Lehmann's bounds on three ¹A₁ levels of BHe₂⁷⁺ (isosceles triangle with apex angle 120°, R = 0.5 bohr)

Two electrons move in the continuum around fixed nuclei: He(1) and He(2) are each a distance R from B, at an angle of 120°, where R = 0.5. In atomic units Ĥ = h₁ + h₂ + 1/r₁₂, with h = −∇²/2 − 2/r_He(1) − 5/r_B − 2/r_He(2). Energies omit the nuclear repulsion, 2·10/0.5 + 4/0.866 ≈ 44.619. The point group is C2v, with He(1) at (0, 0.43, −0.14), B at (0, 0, 0.11) and He(2) at (0, −0.43, −0.14). In the sector ¹A₁ (totally symmetric), the levels are E₀ ≤ E₁ ≤ …, with each multiplet counted once. Enclose the lowest few together.

Energy bounds are rounded outwards (lower ones and ρ down, upper ones up), and certified gaps are rounded up. Heights above E₀ and their percentages come from the printed bounds.

The states of h below −3.3 are counted by the eigenvalues above 1 of its Birman–Schwinger kernel. Expanding that in 1518 Sturmians, with a bound on the rest, shows that eigenvalue number 15 is at most 0.903, so there are only 14: 7×a₁ + 3×b₂ + 3×b₁ + a₂. Gaussian orbitals |i⟩ approximate those, and 7×a₁ + 4×b₂ + 3×b₁ + a₂ more allow for correlation. Bounds on their residuals prove h ≥ Σ eᵢ|i⟩⟨i| − 3.3(1 − P), where P projects on all 29. These are the main ones used below, with their radius about the centre of charge, their mean inverse distance from each kind of centre (which shows where they sit) and their e:

orbital | √⟨r²⟩ | ⟨1/r_He(1)⟩ | ⟨1/r_B⟩ | e
1a₁ | 0.342 | 2.08 | 5.04 | −20.550
2a₁ | 0.705 | 1.79 | 2.06 | −9.184
3a₁ | 0.97 | 1.17 | 1.67 | −7.220
4a₁ | 1.2 | 1.19 | 1.05 | −4.881
5a₁ | 1.4 | 0.87 | 0.93 | −4.253
6a₁ | 1.6 | 0.82 | 0.91 | −4.148
7a₁ | 2.0 | 0.64 | 0.82 | −3.580

Without repulsion a configuration has its bare energy, the sum of its e. A state with an electron outside P is only known to lie above −20.550 − 3.3 = −23.850, a ceiling on every bound from these orbitals. Bazley's projection restores part of the repulsion: by Cauchy–Schwarz, 1/r₁₂ is at least the operator that is (Q r₁₂ Q)⁻¹ on a set Q of configurations and 0 elsewhere, so that replacement lowers every level.

Alone in Q, a configuration is lifted by 1/⟨r₁₂⟩, which is less than its true ⟨1/r₁₂⟩, while the others stay at their bare energies. The lowest few are:

sector | configuration | bare | ⟨r₁₂⟩ | bare + 1/⟨r₁₂⟩ | ⟨1/r₁₂⟩
¹A₁ | (1a₁)² | −20.550 − 20.550 = −41.100 | 0.4247 | −38.75 | 3.18
¹A₁ | 1a₁ 2a₁ | −20.550 − 9.184 = −29.734 | 0.6970 | −28.30 | 2.01
¹A₁ | 1a₁ 3a₁ | −20.550 − 7.220 = −27.770 | 0.9049 | −26.66 | 1.57
¹A₁ | 1a₁ 4a₁ | −20.550 − 4.881 = −25.431 | 1.157 | −24.57 | 1.07
¹A₁ | 1a₁ 5a₁ | −20.550 − 4.253 = −24.803 | 1.321 | −24.05 | 0.933
¹A₁ | 1a₁ 6a₁ | −20.550 − 4.148 = −24.698 | 1.521 | −24.04 | 0.888
¹A₁ | 1a₁ 7a₁ | −20.550 − 3.580 = −24.130 | 1.841 | −23.59 | 0.776

That projection supplies a ρ ≤ Eₙ. Take the lowest n Ritz functions ψ of K correlated Gaussians, with upper bounds λ and residuals r = (Ĥ − λ)ψ. If their matrix of (Ĥ − x)(Ĥ − ρ) has k negative eigenvalues, then at least k levels lie between x and ρ, so Eₙ₋ₖ > x. That is Lehmann's bound. Even with half its kinetic energy, h is certified to stay above −34. So with T the electrons' kinetic energy and any s > 0, Ĥ + c ≥ (T + s)/2 for c = 68 + s/2. Dividing the product by Ĥ + c gives a weighted bound, in which (ρ + c)μ takes the place of ‖r‖² when x is near λ, for a certified μ ≥ 2⟨r|(T + s)⁻¹|r⟩. For comparison, "one by one" estimates the gap from applying that to single functions from the top down, each taking as its ρ the better of the result for the level above and Bazley's bound on it.

¹A₁ has 14·15/2 (a₁⊗a₁) + 7·8/2 (b₂⊗b₂) + 6·7/2 (b₁⊗b₁) + 2·3/2 (a₂⊗a₂) = 157 configurations. With Q made from the lowest orbitals:

orbitals | size of Q | E₀ ≥ | E₁ ≥ | E₂ ≥ | E₃ ≥
1 | 1 | −38.746 | −29.734 | −27.770 | −25.431
2 | 2 | −38.726 | −29.734 | −27.770 | −25.431
3 | 4 | −38.667 | −28.243 | −27.770 | −25.431
4 | 5 | −38.660 | −28.241 | −27.770 | −25.431
6 | 12 | −38.598 | −28.228 | −26.601 | −24.803
9 | 18 | −38.593 | −28.224 | −26.597 | −24.803
14 | 41 | −38.563 | −28.164 | −26.543 | −24.547
21 | 83 | −38.505 | −28.075 | −26.498 | −24.482
29 | 157 | −38.251 | −27.932 | −26.359 | −24.444

Take n = 3, ρ = −24.444, s = 20 and c = 78. In brackets is each Ritz value's gap to its weighted lower bound, with both rounded outwards:

K | λ₀ | λ₁ | λ₂ | seconds
12 | −37.934 (1.045) | −27.563 (8.776) | −26.055 (8.057) | 1.0
24 | −38.027 (0.248) | −27.771 (2.060) | −26.247 (2.855) | 2.0
48 | −38.048 (0.049) | −27.825 (0.383) | −26.293 (0.567) | 5.0
96 | −38.0527 (0.0072) | −27.835 (0.046) | −26.302 (0.077) | 14
192 | −38.05332 (0.00076) | −27.8369 (0.0064) | −26.303 (0.012) | 49
384 | −38.05338 (0.00012) | −27.8371 (0.0011) | −26.3033 (0.0018) | 200

At K = 384, the certified gaps compare with the estimates from the matrix's diagonal alone:

level | ‖r‖²/(ρ − λ) | unweighted gap | μ(ρ + c)/(ρ − λ) | weighted gap | one by one
E₀ | 4.74/13.60938 ≈ 0.35 | 0.36 | 2.82×10⁻⁵·53.556/13.60938 ≈ 0.00011 | 0.00012 | 0.00014
E₁ | 3.75/3.3931 ≈ 1.1 | 1.2 | 6.57×10⁻⁵·53.556/3.3931 ≈ 0.0010 | 0.0011 | 0.0022
E₂ | 3.25/1.8593 ≈ 1.7 | 1.8 | 5.83×10⁻⁵·53.556/1.8593 ≈ 0.0017 | 0.0018 | 0.0017

level | leading configurations (uncertified) | best enclosure | height above E₀
E₀ | (1a₁)² 99% | [−38.05350, −38.05338] | —
E₁ | 1a₁ 2a₁ 97% | [−27.8382, −27.8371] | [10.21518, 10.21640] (±0.0060%)
E₂ | 1a₁ 3a₁ 97% | [−26.3051, −26.3033] | [11.74828, 11.75020] (±0.0082%)